A random-field ferromagnet on the diamond lattice, repeating every 24 sites

The infinite diamond lattice has sites (0,0,0), (1,1,1), repeated with periods (2,2,0), (2,0,2) and (0,2,2), with metric R² = x² + y² + z². Spins σ = ±1 have H = −Σ J σσ′ − Σ η σ, with bonds on the pairs at R² = 3. The couplings have periods (6,6,0), (4,0,4) and (0,4,4). A cell's sites are a (0,0,0), b (2,2,0), c (4,4,0), d (1,1,1), e (3,3,1), f (5,5,1), g (2,0,2), h (0,2,2), i (4,2,2), j (2,4,2), k (6,4,2), l (4,6,2), m (3,1,3), n (1,3,3), o (5,3,3), p (3,5,3), q (7,5,3), r (5,7,3), s (2,2,4), t (4,4,4), u (6,6,4), v (3,3,5), w (5,5,5), x (7,7,5). Two letters name a bond, which may cross into the next cell. Unless listed, J = 1 and η = 0.

Sample 1: η = −1 on b; η = −2 on h, n, o, t; η = 2 on p, w; η = −3 on m; η = 3 on c; η = −4 on d, e, k; η = 4 on l, r.
Sample 2: η = −1 on f, i, q, u; η = 1 on j, k, l, o; η = −2 on h; η = 2 on b, r, v, w; η = 3 on p, t; η = −4 on a, g; η = 4 on c, e, m, s.
Sample 3: η = −2 on p, v, x; η = 2 on i, m; η = −3 on r; η = 3 on k, l; η = −4 on g, o, q; η = 4 on a, e, n.
Sample 4: η = −1 on k, p; η = 1 on v, w; η = 2 on j, t; η = 3 on f, r; η = −4 on e, g, n, x.

Bound each sample's ground-state energy per cell, E₀, over all configurations of the infinite lattice.

Per cell, E = −S + 2W, where S is the sum of the strengths |J| and |η|, and W is that sum over the broken (positive) terms. A path of bonds between opposite fields, written [a…b], must break a bond or an end's field. If such paths are weighted so that those through each term add to at most its strength, their total weight is at most W. Those tried here repeat no letter and have at most 6 terms.

Sample 1 has S = 87. Its shortest candidates have 3 terms ([bp], [ce], [hr], [pt], [tw]), and the best weights give W ≥ 5. Breaking bp, ce, hr, pt, tw in every cell would pay for these, but gives [cfk] no break. Allowing up to 4, 5 terms (29, 99 candidates) gives 10, 12.
The certificate puts weight 1 on [bp], [ce], [hr], [pt], [tw], [cfk], [eiw], [kxl], [cqgm], [dafl], [ejpl], [kqur]. So E₀ ≥ −87 + 2·12 = −63.
Setting σ = +1 only on c, l, r breaks ce, cf, cq, fl, hr, lp, lx, ru, p, w (a single letter is a field), so W = 12 and E₀ = −63. The shortest paths proved 42% of W.

Sample 2 has S = 96. Its shortest candidates have 3 terms ([am], [cf], [cq], [ei], [fk], [fl], [gm], [gv], [hr], [hv], [im], [io], [iw], [kq], [ru], [uw]), and the best weights give W ≥ 9. Breaking am, gm, gv, hr, hv, f, i, q, u in every cell would pay for these, but gives [ans] no break. Allowing up to 4, 5 terms (67, 211 candidates) gives 13, 14.
The certificate puts weight 1 on [am], [cf], [cq], [gv], [gm], [hr], [im], [uw], [ans], [adb], [afl], [gqk], [hnj], [gdhv]. So E₀ ≥ −96 + 2·14 = −68.
Setting σ = +1 on the whole cell breaks a, f, g, h, i, q, u, so W = 14 and E₀ = −68. The shortest paths proved 64% of W.

Sample 3 has S = 91. Its shortest candidates have 3 terms ([gm], [io], [ko], [kq], [kx], [lp], [lr], [lx]), and the best weights give W ≥ 8. Breaking gm, io, ko, kq, kx, lp, lr, lx in every cell would pay for these, but gives [adg] no break. Allowing up to 4, 5, 6 terms (28, 118, 342 candidates) gives 14, 17, 18.
The certificate puts weight 1 on [gm], [io], [kx], [kq], [ko], [lr], [lp], [adg], [ebo], [ecq], [msv], [nhv], [nsx], [njp], [afcr], [iwuq], [lxur], [ejwto]. So E₀ ≥ −91 + 2·18 = −55.
Setting σ = +1 only on a, e, i, j, m, n, s breaks ad, af, be, ce, gm, hn, io, iw, jp, jw, sv, sx, k, l, so W = 18 and E₀ = −55. The shortest paths proved 44% of W. A ground state can break terms with spare strength only at zero density, and here these are am, an, bd, bp, dh, ei, fk, fl, gq, gv, hr, im, pt, tv, a, e, g, n, q.

Sample 4 has S = 78. Its shortest candidates have 3 terms ([ej], [fk], [gv], [jn], [jp], [pt]), and the best weights give W ≥ 5. Breaking ej, fk, gv, jn, p in every cell would pay for these, but gives [eiw] no break. Allowing up to 4 terms (28 candidates) gives 12.
The certificate puts weight 1 on [ej], [gv], [jn], [pt], [eiw], [ecf], [fkx], [fan], [kot], [nhr], [rlx], [rux]. So E₀ ≥ −78 + 2·12 = −54.
Setting σ = −1 on the whole cell breaks f, j, r, t, v, w, so W = 12 and E₀ = −54. The shortest paths proved 42% of W.

All this took 0.2 s, with the cell's paths already listed.